Three spin-½ fermions in a double well, in one dimension

Three spin-½ fermions (ħ = m = 1) move in the continuum on the whole line, in the potential v(x) = −6/cosh²((x + 1)/0.75) − 5/cosh²((x − 1)/0.75). They have the softened dipolar repulsion w(r) = 2/(r² + 1)^(3/2). E is the lowest doublet, and E′ the lowest quartet.

Bounds, including those on v and orbital energies, are rounded outwards (lower ones down, upper ones up). Gaps come from the printed numbers.

Cutting the line at ±8 with Neumann conditions can only lower E, and v ≥ −0.001 outside. With one, two or three particles out there, their repulsion dropped and the rest bounded as below, the energy is at least −7.637 − 0.001 = −7.638, −4.305 − 2 × 0.001 = −4.307 or −3 × 0.001 = −0.003. So a lower bound for |x| < 8 holds on the whole line, up to −7.638.

Inside the cuts, orbitals 1 to 4 have energies of at least −4.305, −3.477, −1.573, −0.507. Dropping w gives E ≥ −2 × 4.305 − 3.477 = −12.087.

A preliminary trial state gives E ≤ −10.09. Bazley's inequality w ≥ P[P(w + c)⁻¹P]⁻¹P − c holds for any projection P and shift c > 0. If P keeps the orbital products with energy under the cutoff −10.09 + 3c, all others stay at or above −10.09, and a finite matrix gives the bound. Projected singly, the pairs in the orbitals (1,1,2), even or odd under exchange, would trade means for harmonic means:
pair | number | ⟨w⟩ | 1/⟨1/(w + 0.5)⟩ − 0.5
(1,1) even | 1 | 1.363 | 1.119
(1,2) odd | 1.5 | 0.432 − 0.135 ≈ 0.297 | 0.240
(1,2) even | 0.5 | 0.432 + 0.135 ≈ 0.567 | 0.354
First order is about −12.087 + 1.363 + 1.5 × 0.297 + 0.5 × 0.567 ≈ −9.995. The cutoff −8.59 keeps seven doublets and gives −10.227. The best trial state's main configurations in the first eight orbitals have these uncertified weights.
orbitals | energy | in that matrix's lowest state | in the best trial state
(1,1,2) | −2 × 4.305 − 3.477 = −12.087 | 0.9814 | 0.9690
(1,1,3) | −2 × 4.305 − 1.573 = −10.183 | 0.0121 | 0.0138
(1,2,3) | −4.305 − 3.477 − 1.573 = −9.355 | 0.0036 | 0.0050
(1,1,4) | −2 × 4.305 − 0.507 = −9.117 | 0.0024 | 0.0039
(1,2,4) | −4.305 − 3.477 − 0.507 = −8.289 | left out | 0.0027
(2,3,3) | −3.477 − 2 × 1.573 = −6.623 | left out | 0.0016
(2,2,3) | −2 × 3.477 − 1.573 = −8.527 | left out | 0.0005
all others | – | 0.0005 | 0.0035

Rayleigh–Ritz with walls at ±8 gives upper bounds, and gaps are relative to w's effect, 1.99.
c | cutoff | Neumann states | lower | upper | gap | time
0.5 | −8.59 | 7 | −10.23 | −10.06 | 8.5% | 50 ms
1 | −7.09 | 28 | −10.161 | −10.077 | 4.2% | 70 ms
2 | −4.09 | 111 | −10.113 | −10.095 | 0.90% | 90 ms
3 | −1.09 | 377 | −10.1045 | −10.0989 | 0.28% | 0.22 s
So −10.1045 ≤ E ≤ −10.0989. Removing particles in turn (the least spin is lowest, by Lieb–Mattis) leaves two particles in [−7.63613, −7.63612], costing 2.46277 to 2.46838, then one particle in [−4.30495, −4.30494], costing 3.33117 to 3.33119.

The same method encloses the other state.
state | bound without w (inside the cuts) | main orbitals and weight | lower | upper | minus E
lowest quartet | −9.355 | (1,2,3), 96% | −8.0168 | −8.0156 | [2.0821, 2.0889]

Other repulsions give:
w | E | E′ − E
0.2/(r² + 1)^(3/2) | [−11.87861, −11.87844] | [2.66643, 2.66677]
0.5/(r² + 1)^(3/2) | [−11.57160, −11.57080] | [2.56763, 2.56933]
1/(r² + 1)^(3/2) | [−11.0709, −11.0684] | [2.4043, 2.4095]
3/(r² + 1)^(3/2) | [−9.1812, −9.1748] | [1.7393, 1.7550]